Casimir bounds for a Heisenberg magnet on the infinite honeycomb lattice

Site i has spin sᵢ and spin vector Sᵢ (ħ = 1), for which its name also stands. Letters name the sites of a cell, subscripts give the cell's coordinates, and H is the sum of h over all translations. Enclose the ground-state energy per cell, e₀, for
  (a) h = a₀₀·b₀₀ + 2a₁₀·b₀₀ + 2a₀₁·b₀₀, with all spins 3/2
  (b) h = a₀₀·b₀₀ + a₁₀·b₀₀ + a₀₁·b₀₀, with all spins 5/2
  (c) h = 5a₀₀·b₀₀ + 2a₁₀·b₀₀ + 2a₀₁·b₀₀, with all spins 1/2
  (d) h = 5a₀₀·b₀₀ + a₁₀·b₀₀ + a₀₁·b₀₀, with all spins 1/2

(a) Giving each term its own lowest eigenvalue, e₀ ≥ −75/4. Larger blocks can do better, and the addition of angular momenta solves some of them. Translates of a term count as the same term.

If the spins of two groups of sites add up to p ≥ q, the scalar product of their spin vectors is at least −q(p + 1). Allowing stars (a site with some of its neighbours), write h as the sum of the left sides in
  a₁₁·(b₁₀ + b₀₁) ≥ −(3/2)·4 = −6
  a₁₁·(b₁₀ + b₀₁ + b₁₁) ≥ −(3/2)·(11/2) = −33/4
The shared terms add up: 1 + 1 = 2 for a₀₁·b₀₀, a₁₀·b₀₀. So e₀ ≥ −57/4 = −14.25.

For an upper bound, take the state, repeated in every cell, with
  a₀₀ᶻ = −3/2, b₀₀ᶻ = 3/2
A bond between separate factors of the state gives ⟨Sᵢᶻ⟩⟨Sⱼᶻ⟩. This gives ⟨h⟩ = (−3/2)·(3/2) + 2·(3/2)·(−3/2) + 2·(3/2)·(−3/2) = −45/4 = −11.25.

Hence −14.25 ≤ e₀ ≤ −11.25, a gap of 27% of the trial energy's depth below the spectrum's mean (at 0).

(b) Term by term, e₀ ≥ −105/4.

Allowing stars, write h as the sum of the left sides in
  a₁₁·(b₁₀ + b₀₁ + b₁₁) ≥ −(5/2)·(17/2) = −85/4
So e₀ ≥ −85/4 = −21.25.

For an upper bound, take the state, repeated in every cell, with
  a₀₀ᶻ = −5/2, b₀₀ᶻ = 5/2
This gives ⟨h⟩ = (−5/2)·(5/2) + (5/2)·(−5/2) + (5/2)·(−5/2) = −75/4 = −18.75.

Hence −21.25 ≤ e₀ ≤ −18.75, a gap of 13% of the trial energy's depth below the spectrum's mean (at 0).

(c) Term by term, e₀ ≥ −27/4.

Allowing stars, write h as the sum of the left sides in
  3a₀₀·b₀₀ ≥ −3·(1/2)·(3/2) = −9/4
  2a₁₁·(b₁₀ + b₀₁ + b₁₁) ≥ −2·(1/2)·(5/2) = −5/2
Here 3 + 2 = 5 for a₀₀·b₀₀. So e₀ ≥ −19/4 = −4.75.

For an upper bound, take the state, repeated in every cell, with
  the singlet a₀₀·b₀₀ = −3/4
This gives ⟨h⟩ = 5·(−3/4) = −15/4 = −3.75.

Hence −4.75 ≤ e₀ ≤ −3.75, a gap of 27% of the trial energy's depth below the spectrum's mean (at 0).

(d) Term by term, e₀ ≥ −21/4.

Allowing stars, write h as the sum of the left sides in
  4a₀₀·b₀₀ ≥ −4·(1/2)·(3/2) = −3
  a₁₁·(b₁₀ + b₀₁ + b₁₁) ≥ −(1/2)·(5/2) = −5/4
Here 4 + 1 = 5 for a₀₀·b₀₀. So e₀ ≥ −17/4 = −4.25.

For an upper bound, take the state, repeated in every cell, with
  the singlet a₀₀·b₀₀ = −3/4
This gives ⟨h⟩ = 5·(−3/4) = −15/4 = −3.75.

Hence −4.25 ≤ e₀ ≤ −3.75, a gap of 13% of the trial energy's depth below the spectrum's mean (at 0).